Energy bounds for the spin-½ XX chain with correlated random bonds

An infinite chain has spins Sₙ of length ½ (ħ = 1). A bond of type A adds SˣₙSˣₙ₊₁ + SʸₙSʸₙ₊₁ to H, and one of type B adds 0.25 (SˣₙSˣₙ₊₁ + SʸₙSʸₙ₊₁). The letters form a Markov chain: A follows A with probability 1/2, and follows B with probability 1. Bound the ground-state energy per site, e.

Bounds are rounded outwards (lower ones down, upper ones up). Gaps and percentages come from the printed numbers.

A and B have frequencies 2/3 and 1/3. Share each term equally among the windows of three spins that hold it. H is the sum of the windows' operators, so e is at least the mean of their lowest levels.

bonds | frequency | operator | lowest level
AA | 1/3 | 0.5 (Sˣ₁Sˣ₂ + Sʸ₁Sʸ₂) + 0.5 (Sˣ₂Sˣ₃ + Sʸ₂Sʸ₃) | −√2/4 ≈ −0.3536
AB | 1/3 | 0.5 (Sˣ₁Sˣ₂ + Sʸ₁Sʸ₂) + 0.125 (Sˣ₂Sˣ₃ + Sʸ₂Sʸ₃) | −√17/16 ≈ −0.2577
BA | 1/3 | 0.125 (Sˣ₁Sˣ₂ + Sʸ₁Sʸ₂) + 0.5 (Sˣ₂Sˣ₃ + Sʸ₂Sʸ₃) | −√17/16 ≈ −0.2577

So e ≥ −0.2897.

On four spins equal shares give −0.2941. Shares may depend on the word, if they still add up along the chain. These optimized and rounded ones do better:

bonds | frequency | operator | lowest level
AAA | 1/6 | 0.3 (Sˣ₁Sˣ₂ + Sʸ₁Sʸ₂) + 0.4 (Sˣ₂Sˣ₃ + Sʸ₂Sʸ₃) + 0.3 (Sˣ₃Sˣ₄ + Sʸ₃Sʸ₄) | −√13/10 ≈ −0.3606
AAB | 1/6 | 0.3 (Sˣ₁Sˣ₂ + Sʸ₁Sʸ₂) + 0.7 (Sˣ₂Sˣ₃ + Sʸ₂Sʸ₃) + 0.15 (Sˣ₃Sˣ₄ + Sʸ₃Sʸ₄) | −√277/40 ≈ −0.4161
ABA | 1/3 | 0 | 0
BAA | 1/6 | 0.1 (Sˣ₁Sˣ₂ + Sʸ₁Sʸ₂) + 0.7 (Sˣ₂Sˣ₃ + Sʸ₂Sʸ₃) + 0.3 (Sˣ₃Sˣ₄ + Sʸ₃Sʸ₄) | −√65/20 ≈ −0.4031
BAB | 1/6 | 0.1 (Sˣ₁Sˣ₂ + Sʸ₁Sʸ₂) + Sˣ₂Sˣ₃ + Sʸ₂Sʸ₃ + 0.15 (Sˣ₃Sˣ₄ + Sʸ₃Sʸ₄) | −√17/8 ≈ −0.5154

So e ≥ −0.2826.

On five spins equal shares give −0.2803. These optimized and rounded ones do better:

bonds | frequency | operator | lowest level
AAAA | 1/12 | 0.18 (Sˣ₁Sˣ₂ + Sʸ₁Sʸ₂) + 0.32 (Sˣ₂Sˣ₃ + Sʸ₂Sʸ₃) + 0.32 (Sˣ₃Sˣ₄ + Sʸ₃Sʸ₄) + 0.18 (Sˣ₄Sˣ₅ + Sʸ₄Sʸ₅) | −(9 + √593)/100 ≈ −0.3335
AAAB | 1/12 | 0.18 (Sˣ₁Sˣ₂ + Sʸ₁Sʸ₂) + 0.48 (Sˣ₂Sˣ₃ + Sʸ₂Sʸ₃) + 0.76 (Sˣ₃Sˣ₄ + Sʸ₃Sʸ₄) + 0.11 (Sˣ₄Sˣ₅ + Sʸ₄Sʸ₅) | −0.5358
AABA | 1/6 | 0.02 (Sˣ₁Sˣ₂ + Sʸ₁Sʸ₂) + 0.04 (Sˣ₂Sˣ₃ + Sʸ₂Sʸ₃) + 0.02 (Sˣ₃Sˣ₄ + Sʸ₃Sʸ₄) + 0.02 (Sˣ₄Sˣ₅ + Sʸ₄Sʸ₅) | −(1 + √6)/100 ≈ −0.0345
ABAA | 1/6 | 0.02 (Sˣ₁Sˣ₂ + Sʸ₁Sʸ₂) + 0.02 (Sˣ₂Sˣ₃ + Sʸ₂Sʸ₃) + 0.04 (Sˣ₃Sˣ₄ + Sʸ₃Sʸ₄) + 0.02 (Sˣ₄Sˣ₅ + Sʸ₄Sʸ₅) | −(1 + √6)/100 ≈ −0.0345
ABAB | 1/6 | 0.02 (Sˣ₁Sˣ₂ + Sʸ₁Sʸ₂) + 0.06 (Sˣ₂Sˣ₃ + Sʸ₂Sʸ₃) + 0.48 (Sˣ₃Sˣ₄ + Sʸ₃Sʸ₄) + 0.07 (Sˣ₄Sˣ₅ + Sʸ₄Sʸ₅) | −0.2552
BAAA | 1/12 | 0.1 (Sˣ₁Sˣ₂ + Sʸ₁Sʸ₂) + 0.76 (Sˣ₂Sˣ₃ + Sʸ₂Sʸ₃) + 0.48 (Sˣ₃Sˣ₄ + Sʸ₃Sʸ₄) + 0.18 (Sˣ₄Sˣ₅ + Sʸ₄Sʸ₅) | −0.5345
BAAB | 1/12 | 0.1 (Sˣ₁Sˣ₂ + Sʸ₁Sʸ₂) + 0.92 (Sˣ₂Sˣ₃ + Sʸ₂Sʸ₃) + 0.92 (Sˣ₃Sˣ₄ + Sʸ₃Sʸ₄) + 0.11 (Sˣ₄Sˣ₅ + Sʸ₄Sʸ₅) | −0.7052
BABA | 1/6 | 0.06 (Sˣ₁Sˣ₂ + Sʸ₁Sʸ₂) + 0.48 (Sˣ₂Sˣ₃ + Sʸ₂Sʸ₃) + 0.06 (Sˣ₃Sˣ₄ + Sʸ₃Sʸ₄) + 0.02 (Sˣ₄Sˣ₅ + Sʸ₄Sʸ₅) | −0.2543

So e ≥ −0.2722.

From above, cut the chain into blocks in symmetrized ground states, so that cut bonds average to zero. For example, open blocks have ground energies −0.500 for A, −0.125 for B, −1.118 for AAA, −0.800 for AAB, −1.008 for ABA and −0.559 for BAB. Cuts chosen from left to right, each after seeing the bonds of the longest allowed block and the next bond, give e ≤ −0.222 for blocks of up to 2 spins, −0.252 for 4, −0.260 for 6, −0.2625 for 8 and −0.2633 for 10.

In the optimized lower bounds below, each window may pass to the next any operator on their common spins, which can beat the shares printed above. A gap is the distance to −0.2633, as a fraction of |e| ≈ 0.2633.

spins | words | equal shares | gap | optimized | gap | time
3 | 3 | −0.2897 | 10% | −0.2897 | 10% | 0.06 s
4 | 5 | −0.2941 | 12% | −0.2825 | 7.3% | 0.2 s
5 | 8 | −0.2803 | 6.5% | −0.2720 | 3.3% | 0.5 s
6 | 13 | −0.281 | 6.7% | −0.2706 | 2.8% | 3 s

Hence −0.2706 ≤ e ≤ −0.2633. The lower bound comes from the optimized windows of six spins in this table, by a separate certificate that is not printed. As an uncertified estimate, a matrix-product state on a typical sample of 1500 bonds has −0.265 per site, which suggests that roughly 23% of this gap is the upper bound's.